A screened interlayer exciton

For layers 0.5 apart with screening length r₀ = 1, the attraction is modelled as v = ∫₀^∞ e^(−t) dt/√(r² + 0.25 + t²). In excitonic units the relative motion in the continuum plane has H = −½∇² + V, with V = −v. Enclose E, the third level with angular momentum m = 0.

Bounds are rounded outwards (lower ones down, upper ones up), and coefficients so as to lower each tangent and raise the parabola. Gaps and percentages come from the printed numbers.

Near 0, v ≈ 1.184, and far out v ≈ 1/r − 1.125/r³. Since V ≥ −1/r, the Coulomb level with two nodes, n = 5/2, gives E ≥ −1²/(2·2.5²) = −2/25. V is convex in 1/r, so it lies above its tangent at r = 6.7, −0.0058 − 0.9396/r. Hence E ≥ −0.0058 − 0.9396²/(2·2.5²) ≥ −0.0765. V is concave in r², so it lies below the parabola −0.05982 + 0.00003184r² that touches at r = 25. Its frequency is ω = √0.00006368, so E ≤ −0.05982 + 5ω ≤ −0.01992.

Some values, each from the unrounded v:
r | r·v | V | tangent | parabola
0.4 | 0.407 | −1.02 | −2.35 | −0.0598
1 | 0.696 | −0.696 | −0.945 | −0.0598
3 | 0.919 | −0.306 | −0.319 | −0.0595
7 | 0.980 | −0.140 | −0.140 | −0.0583
10 | 0.990 | −0.0990 | −0.0998 | −0.0566
20 | 0.997 | −0.0499 | −0.0528 | −0.0471
30 | 0.999 | −0.0333 | −0.0371 | −0.0312
70 | 1.00 | −0.0143 | −0.0192 | 0.0962

Temple's E ≥ ⟨H⟩ − variance/(ρ − ⟨H⟩) needs a floor ρ under all but three levels of m = 0. The tangent at r = 13, with n = 7/2, gives −0.00094 − 0.9815²/(2·3.5²) ≥ −0.04027. That is used as ρ.

Lehmann's and Ritz's bounds from (1 + αr)exp(−αr), with a geometric sequence of α chosen afresh in each row. The moments (uncertified) are Ritz's, and the variance is that of the mixture with the highest Temple bound. Gaps are relative to the binding at the best upper bound.
functions | first α | ratio | ⟨r⟩ | ⟨v⟩ | variance | lower | upper | gap/binding | seconds, given the α
3 | 0.24 | 1.5 | 14.3 | 0.0940 | 1.8e-5 | −0.0558 | −0.0544 | 0.026 | 0.1
4 | 0.3 | 1.2 | 13.5 | 0.0993 | 2.3e-5 | −0.0561 | −0.0545 | 0.029 | 0.05
5 | 0.2 | 1.3 | 13.7 | 0.0984 | 1.7e-5 | −0.0557 | −0.0545 | 0.022 | 0.06
7 | 0.3 | 1.3 | 13.7 | 0.0988 | 5.4e-6 | −0.05491 | −0.05456 | 0.0064 | 0.08
10 | 0.2 | 1.3 | 13.7 | 0.0984 | 1.2e-7 | −0.0545910 | −0.0545822 | 1.6e-4 | 0.09
14 | 0.3 | 1.2 | 13.7 | 0.0984 | 3.2e-9 | −0.05458258 | −0.05458235 | 4.2e-6 | 0.1
19 | 0.2 | 1.2 | 13.7 | 0.0984 | 6.3e-12 | −0.05458236061 | −0.05458236017 | 8.1e-9 | 0.1

So −0.05458236061 ≤ E ≤ −0.05458236017. Half of the variance comes from r < 0.64 with three functions, and from r < 0.61 with 19. Relative to the binding energy, the earlier lower bounds fall short of the best upper one by 47% (Coulomb) and 40% (tangent).

Some low levels:
m, level | tangent | parabola | lower | upper
0, 1 | −0.593 | −0.313 | −0.436789 | −0.436788
1, 1 | −0.1819 | −0.1138 | −0.166059 | −0.166058
0, 2 | −0.1819 | −0.0541 | −0.120280 | −0.120277
2, 1 | −0.0765 | −0.0541 | −0.074544 | −0.074543
1, 2 | −0.0765 | −0.0308 | −0.067691 | −0.067686
0, 3 | −0.0765 | −0.01992 | −0.054583 | −0.054582
So 2p lies at least 0.0457 below 2s, with which 1/r makes it degenerate. The first two s levels' upper bounds give binding energies in the ratio 3.6, against 9 for 1/r.